Jaynes–Cummings–Hubbard model on the two-sublattice honeycomb lattice at filling 2

Each site of the infinite two-sublattice honeycomb lattice (every bond joins an A to a B) holds any number of photons a, and one two-level atom with lowering operator σ, so that n = a†a + σ†σ counts excitations. An A site (1/2 of all) has 3 neighbours, and a B site has 3 neighbours.
H = −Σ_⟨ij⟩ K_ij + Σ u_i, with K_ij = a_i†a_j + h.c. and u = −30σ†σ − 30(a†σ + σ†a), to which B sites add 8n.
Bound e, the lowest energy per site at mean density ⟨n⟩ = 2.

Bounds and percentage ranges are rounded outwards (lower ends down, upper ends up), and the tail's coefficients down. Gaps and other percentages come from the printed numbers.

Anderson's bound writes H as a sum of overlapping cluster Hamiltonians h, each at least its lowest level. A chemical potential handles the density: replacing u by v = u + 11.7n shifts e by 23.4. Each h conserves N = Σ n, so small N can be diagonalized (levels at or near the minimum are rounded down, to certified floors). For the tail of large N, h is bounded by a sum of one-site floors, since ±K_ij ≤ n_i + n_j, and a tangent to the lower polariton, −15 − √(225 + 900n), gives u ≥ −24649/508 − (900/127)n before the shift on B.
A bond, from A to B, has h = −K₁₂ + (1/3)v₁ + (1/3)v₂. For N = 0…6 the lowest levels are 0, −12.317, −21.953, −22.3777, −22.147, −21.532, −20.644, and none is below −19.549 from there to N = 18. For whole n the floor is 0.53779n − 16.174 ≥ 0.53n − 16.174 on A and 3.2044n − 16.174 ≥ 0.53n − 16.174 on B, so h ≥ 0.53N − 32.348, which is at least −22.278 from N = 19 on. So e ≥ −23.4 + 3/2 × (−22.3777) ≥ −56.967.

For the star of bonds around an A site, let h be u + 10.78n at the centre, plus the mean of u + 10.78n − 3K over its 3 neighbours. For N = 0…9 the lowest levels are 0, −37.781, −47.822, −57.785, −67.666, −69.495, −69.9162, −69.697, −69.057, −68.097, and none is below −66.874 from there to N = 41. For whole n the floor is 0.69338n − 48.522 ≥ 0.66n − 48.522 on the centre and 2.8977n − 16.174 ≥ 0.66n − 16.174 on each of 3 tips, so h ≥ 0.66N − 97.044, which is at least −69.324 from N = 42 on. The stars add up to H with u replaced by u + 10.78n, so e ≥ −21.56 + 1/2 × (−69.9162) ≥ −56.519.

Trial states bound e from above. The best Gutzwiller product of one-site states that was found has probabilities P(0), P(1), … ≈ <0.001, 0.072, 0.381, 0.379, 0.139, 0.026, 0.003, <0.001, … with |⟨a⟩| = 1.34 and |⟨σ⟩| = 0.39 on A, and 0.003, 0.706, 0.256, 0.033, 0.002, <0.001, … with |⟨a⟩| = 0.66 and |⟨σ⟩| = 0.27 on B. From its unrounded amplitudes, on-site energy −53.552 and hopping −2.649 give e ≤ −56.201. Products of clusters of 2 sites, holding 1/3 of the bonds, give −56.218. Those of 3 sites, holding 4/9 of the bonds, give −56.224.

In the table, a cluster's bonds first have equal weights within a class, each with its share of its ends. Then each u, n and bond gets its own weight. The chemical potential is optimized for every entry. Sectors up to the listed N are certified one by one, on symmetric states, which hold the lowest level by Perron–Frobenius. An asterisk means that the tail's floor is reached, so a higher N could do better. The stars worked out above go to a higher N than their row, and prove more. Gaps from the reweighted bounds to −56.224 are relative to T = 2.66, the size of the hopping energy in the cluster product.
clusters | sites | N ≤ | states in the largest sector | e ≥ (equal) | e ≥ (reweighted) | gap | seconds
bonds | 2 | 18 | 72 | −56.944* | −56.944* | 27% | 0.2
pairs of adjacent bonds | 3, 3 | 63 | 8002 | −56.553* | −56.505* | 11% | 29
stars | 4, 4 | 38 | 25883 | −57.334* | −56.521* | 11% | 38

For the pairs of adjacent bonds, leaving the weights of n, of u or of the bonds unoptimized gives −56.523, −56.521 or −56.507. With all weights free, also making equivalent sites agree on every P(n) up to n = 5 gives −56.473. Thus −56.473 ≤ e ≤ −56.224, and the Gutzwiller bound is too high by 0.86% to 11% of T.

With the hopping scaled by s, using reweighted bonds:
s | e ≥ | Gutzwiller e ≤
1/4 | −54.963 | −54.816
1/2 | −55.366 | −55.091
3/4 | −55.939 | −55.584
5/4 | −57.374 | −56.898
3/2 | −58.178 | −57.651
2 | −59.886 (limited by the tail) | −59.267
As e is concave in s, the true hopping energy at s = 1 is at least (−59.886 + 56.224)/1 = −3.662 and at most (−56.224 + 55.366)/0.5 = −1.716.